Local energies for hard-core bosons on a graph of five sites and eight bonds

The bonds ⟨ij⟩ are 1–2, 1–3, 2–3, 2–4, 2–5, 3–4, 3–5, 4–5. N bosons, at most one to a site, have H = Σ [V nᵢnⱼ − t(bᵢ†bⱼ + bⱼ†bᵢ)]. Enclose the lowest eigenvalue E₀ for
  (a) N = 3; t = 1; V = 4
  (b) N = 3; t = 3 on 1–2, 1–3, 2–3, 4–5 and 1 elsewhere; V = 2 on 4–5, −2 on 1–2, 1–3, 2–3 and 4 elsewhere
  (c) N = 3; t = 3; V = 4

Bounds are rounded outwards (lower ones down, upper ones up). Percentages come from the rounded numbers as printed.

(a) No off-diagonal element is positive, so by Perron–Frobenius some ground state is nonnegative and has every symmetry. Up to the site permutations (2 3) and (4 5), the amplitudes (with their weights) are ψ₁ on 11100 (1), ψ₂ on 11010 (4), ψ₃ on 10011 (1), ψ₄ on 01110 (2), ψ₅ on 01011 (2). The weight w counts the configurations that share an amplitude. H is symmetric for the squared norm Σ wψ², and ⟨H⟩ = Σ wψ(Hψ)/Σ wψ². On the amplitudes, H acts as
  (Hψ)₁ = 12ψ₁ − 4ψ₂
  (Hψ)₂ = −ψ₁ + 6ψ₂ − ψ₃ − ψ₄
  (Hψ)₃ = −4ψ₂ + 4ψ₃ − 2ψ₅
  (Hψ)₄ = −2ψ₂ + 11ψ₄ − 2ψ₅
  (Hψ)₅ = −ψ₃ − 2ψ₄ + 11ψ₅
The row sums are 8, 3, −2, 7, 8, so E₀ ≥ −2 (Gershgorin).

For any positive ψ, the lowest level is a weighted average of the entry-by-entry ratios Hψ/ψ, as the overlap of ψ with that nonnegative ground state shows. So the least ratio is a lower bound (Barta), while ⟨H⟩ is an upper bound. ψ = (1, 2, 5, 1, 1) gives Hψ = (4, 5, 10, 5, 4), with ratios 4, 2.5, 2, 5, 4. The least gives E₀ ≥ 2, and ⟨H⟩ = (4 + 40 + 50 + 10 + 8)/(1 + 16 + 25 + 2 + 2) = 56/23 ≤ 2.4348.

ψ = (3, 7, 20, 3, 3) gives Hψ = (8, 16, 46, 13, 7), with ratios of about 2.67, 2.29, 2.3, 4.33, 2.33. The least gives E₀ ≥ 16/7 ≥ 2.2857, and ⟨H⟩ = (24 + 448 + 920 + 78 + 42)/(9 + 196 + 400 + 18 + 18) = 1512/641 ≤ 2.3589.

ψ = (5, 12, 35, 4, 5) gives Hψ = (12, 28, 82, 10, 12), with ratios of about 2.4, 2.33, 2.34, 2.5, 2.4. The least gives E₀ ≥ 7/3 ≥ 2.3333, and ⟨H⟩ = (60 + 1344 + 2870 + 80 + 120)/(25 + 576 + 1225 + 32 + 50) = 2237/954 ≤ 2.3449.

Hence 2.3333 ≤ E₀ ≤ 2.3449, a gap of 0.70% of the trial energy's depth below the best unsymmetrized configuration (at 4). Numerically (uncertified) E₀ ≈ 2.3448, so the lower bound has over 99% of the slack.

(b) Now
  (Hψ)₁ = −6ψ₁ − 4ψ₂
  (Hψ)₂ = −ψ₁ − 4ψ₂ − ψ₃ − 3ψ₄
  (Hψ)₃ = −4ψ₂ + 2ψ₃ − 6ψ₅
  (Hψ)₄ = −6ψ₂ + 3ψ₄ − 2ψ₅
  (Hψ)₅ = −3ψ₃ − 2ψ₄ + 7ψ₅
The row sums are −10, −9, −8, −5, 2, so E₀ ≥ −10.

ψ = (5, 3, 2, 2, 1) gives Hψ = (−42, −25, −14, −14, −3), with ratios of about −8.4, −8.33, −7, −7, −3. The least gives E₀ ≥ −42/5 = −8.4, and ⟨H⟩ = (−210 − 300 − 28 − 56 − 6)/(25 + 36 + 4 + 8 + 2) = −8.

ψ = (9, 5, 3, 3, 1) gives Hψ = (−74, −41, −20, −23, −8), with ratios of about −8.22, −8.2, −6.67, −7.67, −8. The least gives E₀ ≥ −74/9 ≥ −8.2223, and ⟨H⟩ = (−666 − 820 − 60 − 138 − 16)/(81 + 100 + 9 + 18 + 2) = −170/21 ≤ −8.0952.

ψ = (89, 47, 24, 27, 9) gives Hψ = (−722, −382, −194, −219, −63), with ratios of about −8.11, −8.13, −8.08, −8.11, −7. The least gives E₀ ≥ −382/47 ≥ −8.1277, and ⟨H⟩ = (−64258 − 71816 − 4656 − 11826 − 1134)/(7921 + 8836 + 576 + 1458 + 162) ≤ −8.1090.

Hence −8.1277 ≤ E₀ ≤ −8.1090, a gap of 0.89% of the trial energy's depth below the best unsymmetrized configuration (at −6). Numerically E₀ ≈ −8.1099, so the lower bound has 95% of the slack.

(c) Now
  (Hψ)₁ = 12ψ₁ − 12ψ₂
  (Hψ)₂ = −3ψ₁ + 2ψ₂ − 3ψ₃ − 3ψ₄
  (Hψ)₃ = −12ψ₂ + 4ψ₃ − 6ψ₅
  (Hψ)₄ = −6ψ₂ + 9ψ₄ − 6ψ₅
  (Hψ)₅ = −3ψ₃ − 6ψ₄ + 9ψ₅
The row sums are 0, −7, −14, −3, 0, so E₀ ≥ −14.

ψ = (2, 3, 5, 2, 2) gives Hψ = (−12, −21, −28, −12, −9), with ratios −6, −7, −5.6, −6, −4.5. The least gives E₀ ≥ −7, and ⟨H⟩ = (−24 − 252 − 140 − 48 − 36)/(4 + 36 + 25 + 8 + 8) = −500/81 ≤ −6.1728.

ψ = (9, 13, 19, 8, 7) gives Hψ = (−48, −82, −122, −48, −42), with ratios of about −5.33, −6.31, −6.42, −6, −6. The least gives E₀ ≥ −122/19 ≥ −6.4211, and ⟨H⟩ = (−432 − 4264 − 2318 − 768 − 588)/(81 + 676 + 361 + 128 + 98) = −1395/224 ≤ −6.2276.

ψ = (37, 56, 83, 34, 30) gives Hψ = (−228, −350, −520, −210, −183), with ratios of about −6.16, −6.25, −6.27, −6.18, −6.1. The least gives E₀ ≥ −520/83 ≥ −6.2651, and ⟨H⟩ = (−8436 − 78400 − 43160 − 14280 − 10980)/(1369 + 12544 + 6889 + 2312 + 1800) ≤ −6.2316.

Hence −6.2651 ≤ E₀ ≤ −6.2316, a gap of 0.33% of the trial energy's depth below the best unsymmetrized configuration (at 4). Numerically E₀ ≈ −6.2318, so the lower bound has over 99% of the slack.